Two-sided bounds on the π ionization energies of pyridine-2-thione

Pyridine-2-thione, C₅H₅NS, is the planar ring NH–C(S)–CH–CH–CH–CH, numbered 1 to 6 in that order, with S7 on C2. The ring atoms lie on a circle in the yz plane, with z pointing from its centre to N1 and numbers increasing from +z towards +y, and outside bonds are radial. It has N1–C2 = 1.38, C2–C3 = 1.44, C3–C4 = 1.37, C4–C5 = 1.43, C5–C6 = 1.37, C6–N1 = 1.36, C2–S7 = 1.68, N–H = 1.01 and C–H = 1.09 Å. Ĥ is the Coulomb Hamiltonian of 8 π electrons (50 more are frozen) in 7 orbitals: π₁² π₂² π₃² π₄² of Hartree–Fock (RHF) in cc-pVDZ, and the 3 virtual π combinations closest to the STO-3G space. Its rounded integrals define a finite-basis problem, not the continuum one. Energies are in eV, with totals counted from E(RHF) = −644.241 Eh. The Fock levels are π₁ −16.41 (49% on N1), π₂ −11.82 (36% on C4), π₃ −11.09 (24% on C2), π₄ −7.59 (57% on S7), π₅ 4.25 (32% on C4), π₆ 5.82 and π₇ 10.92 (24% on C4). Percentages are uncertified weights of orbitals on atoms and, below, of vectors in excitations i → a of the RHF determinant (only the largest are listed).

ψ is the lowest of 490 ¹A′ states (in Cs). Bound the vertical ionization energies I₁ ≤ I₂ ≤ …, counted within each symmetry, to ²A″ states of C₅H₅NS⁺ in the same orbitals, with trial spaces of up to n + 1 holes and n particles (1h, 2h1p, …) and sharp floors under higher levels. Bounds are rounded outwards. Widths are taken from the printed bounds; other table entries, intermediate steps and diagnostics use unrounded values.

As exceptions, the intervals for I + ε and comparisons between bounds come from the printed numbers. In the tables, the Ritz value θ₁ is an upper bound, and so is rounded up.

A converged Temple bound fixes ψ's energy at −1.6815. Counted from there, Ritz values θ_j are upper bounds on I_j. Let W be the Gram matrix of their residuals, with W₁₁ = σ₁². Let β_m be level m + 1, rounded down after an untimed diagonalization and proved by a Cholesky factorization, so that I_(m+1) ≥ β_m. If θ_m < β_m, the eigenvalues of the m×m matrix θ_j δ_jk − W_jk/√((β_m − θ_j)(β_m − θ_k)) are lower bounds on I₁ to I_m (Lehmann; Temple for m = 1).

²A″ has 784 states, beginning with 86% π₄ hole, 64% π₃ hole, 67% π₂ hole and 34% π₄² → π₅, and β₁ = 10.22, β₂ = 10.87 and β₃ = 12.74. The bare π₄ hole has θ = 7.589 + 1.682, and 25% of its variance is from 2h1p terms; its largest part is 7.7% π₂² π₄ → π₅². At 4h3p, θ₁ = 7.163, θ₂ = 10.269, W₁₁ = 1.985, W₂₂ = 1.876 and |W₁₂| = 0.2683. Temple gives I₁ ≥ 7.163 − 1.985/(10.22 − 7.163) ≈ 6.51. For m = 2 the diagonal is 7.163 − 1.985/3.707 = 6.63 and 10.269 − 1.876/0.601 = 7.15, and the coupling 0.2683/√(3.707×0.601) = 0.180, so I₁ ≥ 6.57 and I₂ ≥ 7.20.
space | size | ms | θ₁ | σ₁ | I₁ ≥ (m = 1) | I₁ ≥ (m = 2) | I₁ ≥ (m = 3) | I₂ without β₁ | I₃ without β₂
1h | 4 | 3 | 9.28 | 6.28 | −32.28 | – | – | ≤ 12.78 | ≤ 13.51
2h1p | 52 | 2 | 8.52 | 5.57 | −9.66 | – | −42.43 | [−12.67, 11.60] | [1.32, 12.24]
3h2p | 244 | 7 | 7.26 | 2.17 | 5.66 | −5.40 | 6.33 | [7.15, 10.47] | [8.20, 11.07]
4h3p | 540 | 26 | 7.17 | 1.41 | 6.51 | 6.57 | 6.79 | [9.48, 10.27] | [9.97, 10.92]
5h4p | 732 | 55 | 7.120 | 0.308 | 7.088 | 7.093 | 7.102 | [10.152, 10.228] | [10.816, 10.877]
6h5p | 780 | 80 | 7.1179 | 0.147 | 7.1108 | 7.1120 | 7.1139 | [10.2173, 10.2243] | [10.8664, 10.8745]
At 5h4p, m = 3 is 1.8 times as tight as Temple. At 3h2p, m = 2 is 7.9 times looser than Temple.

The best bounds, including those from β, compare with Koopmans' theorem (ε is the Fock level, as rounded) as follows, for the distinct tabulated levels enclosed to within 2 eV:
state | largest part | I | width/I | Koopmans' −ε | I + ε
1 ²A″ | 86% π₄ hole | [7.1139, 7.1179] | 0.056% | 7.59 | [−0.4761, −0.4721]
2 ²A″ | 64% π₃ hole | [10.22, 10.2243] | 0.042% | 11.09 | [−0.8700, −0.8657]
3 ²A″ | 67% π₂ hole | [10.87, 10.8745] | 0.041% | 11.82 | [−0.9500, −0.9455]